Casimir inequalities for a spin-½ Heisenberg strip with five sites, two triangles and two pendant spins per cell

Each cell n ∈ ℤ has spins aₙ, bₙ, cₙ, dₙ and fₙ of length ½ (ħ = 1), and

H = Σₙ [−aₙ·bₙ + 2 (aₙ·cₙ + cₙ·aₙ₊₁ + dₙ·fₙ) − aₙ·dₙ − dₙ·aₙ₊₁ − cₙ·dₙ].

Bound the ground-state energy per cell, e, in exact rationals by adding angular momenta.

Bounds and percentage ranges are rounded outwards (lower ends down, upper ends up). The gap and percentages come from the printed bounds.

Averaged over n, let x = ⟨aₙ·bₙ⟩, y = ⟨aₙ·cₙ + cₙ·aₙ₊₁⟩/2, z = ⟨aₙ·dₙ + dₙ·aₙ₊₁⟩/2, u = ⟨cₙ·dₙ⟩ and v = ⟨dₙ·fₙ⟩, so that e = −x + 4y − 2z − u + 2v. A block here is two groups of spins, with one coupling inside each and one between them. The pairs in a group of total length A add up to [A(A + 1) − Σs(s + 1)]/2, and groups of lengths A ≥ B have a scalar product in [−B(A + 1), AB]. A block's lowest level, averaged over its images under the lattice's symmetries, is a linear inequality on the means, and a linear program combines these.

Single bonds give x ≤ 1/4, y ≥ −3/4, z ≤ 1/4, u ≤ 1/4 and v ≥ −3/4, so e ≥ −1/4 − 3 − 1/2 − 1/4 − 3/2 = −11/2 = −5.5.

Blocks of three spins:
- c₁·(a₁ + a₂) ≥ −½×(1 + 1), so y ≥ −1/2 (the last optimum had −3/4).
- With a₁ + c₁ of length 0 or 1, −2 d₁·(a₁ + c₁) + a₁·c₁ is at least 0 − 3/4 = −3/4 or −1 + 1/4 = −3/4, so y − 2z − 2u ≥ −3/4 (was −7/4).
Then e = −x + (7/2)y + (1/2)(y − 2z − 2u) − z + 2v ≥ −1/4 − 7/4 − 3/8 − 1/4 − 3/2 = −33/8 = −4.125. An optimal point is x = 1/4, y = −1/2, z = 1/4, u = −1/8, v = −3/4. Such blocks of four, five or six gain nothing in x, y, z, u and v alone.

Bring in the uncoupled p = ⟨aₙ·aₙ₊₁⟩, which must cancel in the end:
- With a₁ + c₁ + a₂ of length ½ or 3/2, −3 d₁·(a₁ + c₁ + a₂) + a₁·c₁ + a₁·a₂ + c₁·a₂ is at least −3/4 − 3/4 = −3/2 or −9/4 + 3/4 = −3/2, so 2y − 6z − 3u + p ≥ −3/2.
- a₁·a₂ ≤ ½×½, so p ≤ 1/4.
Then e = −x + (10/3)y + (1/3)(2y − 6z − 3u + p) + 2v − (1/3)p ≥ −1/4 − 5/3 − 1/2 − 3/2 − 1/12 = −4. An optimal point is x = 1/4, y = −1/2, z = 1/8, u = 0, v = −3/4, p = 1/4.

All two-group blocks of up to six among seven consecutive spins (ordered a₁, b₁, c₁, d₁, f₁, a₂, …), with 21 unknowns, stay at −4. The uncoupled p was picked with hindsight, by trying subsets of the means in this program's certificate.

From above, take products of blocks in which two groups at full length are coupled to their least total spin. The projection theorem gives the moments, and a bond between blocks has their product. Periods of 1 and 2 cells were searched.
- Single spins, repeated every cell: point a₁, b₁, d₁ up and c₁, f₁ down. Then x = 1/4, y = −1/4, z = 1/4, u = −1/4 and v = −1/4, so e ≤ −2.
- Pairs, repeated every cell: couple a₁ with c₁ to a singlet, so that ⟨a₁·c₁⟩ = −3/4; likewise d₁ with f₁; point b₁ up. Then x = 0, y = (−3/4 + 0)/2 = −3/8, z = 0, u = 0 and v = −3/4, so e ≤ −3.
- Up to five spins: nothing lower was found.

Numerically, locally translation-invariant density matrices on 11 spins certify e ≥ −3.528 (1 s for the best cluster tried), and a matrix-product state of bond dimension 32 certifies e ≤ −3.466 (1 s). The gap between the rational bounds −4 and −3 is 1.00, about 29% of |e| ≈ 3.466. By the numerical bounds, the rational lower bound's own error is 47 to 54% of that gap.

The matrix-product state has x = 0.186, y = −0.428, z = 0.058, u = −0.021, v = −0.737 and p = 0.189 (uncertified). Its excess over −4 is the sum of each inequality's slack times its multiplier:

inequality | slack | multiplier | product
x ≤ 1/4 | 0.064 | 1 | 0.064
y ≥ −1/2 | 0.072 | 10/3 | 0.240
2y − 6z − 3u + p ≥ −3/2 | 0.548 | 1/3 | 0.183
v ≥ −3/4 | 0.013 | 2 | 0.026
p ≤ 1/4 | 0.061 | 1/3 | 0.020

These products, from the rounded means, add up to 0.533.

With coupling J on the y and v bonds, e = −x + 2Jy − 2z − u + Jv. Leaving out the uncoupled pairs, the inequalities above give:

J | optimal x, y, z, u, v | e ≥
0 to 1/4 | 1/4, 1/4, 1/4, 1/4, −3/4 | −1 − (1/4)J
1/4 to 4 | 1/4, −1/2, 1/4, −1/8, −3/4 | −5/8 − (7/4)J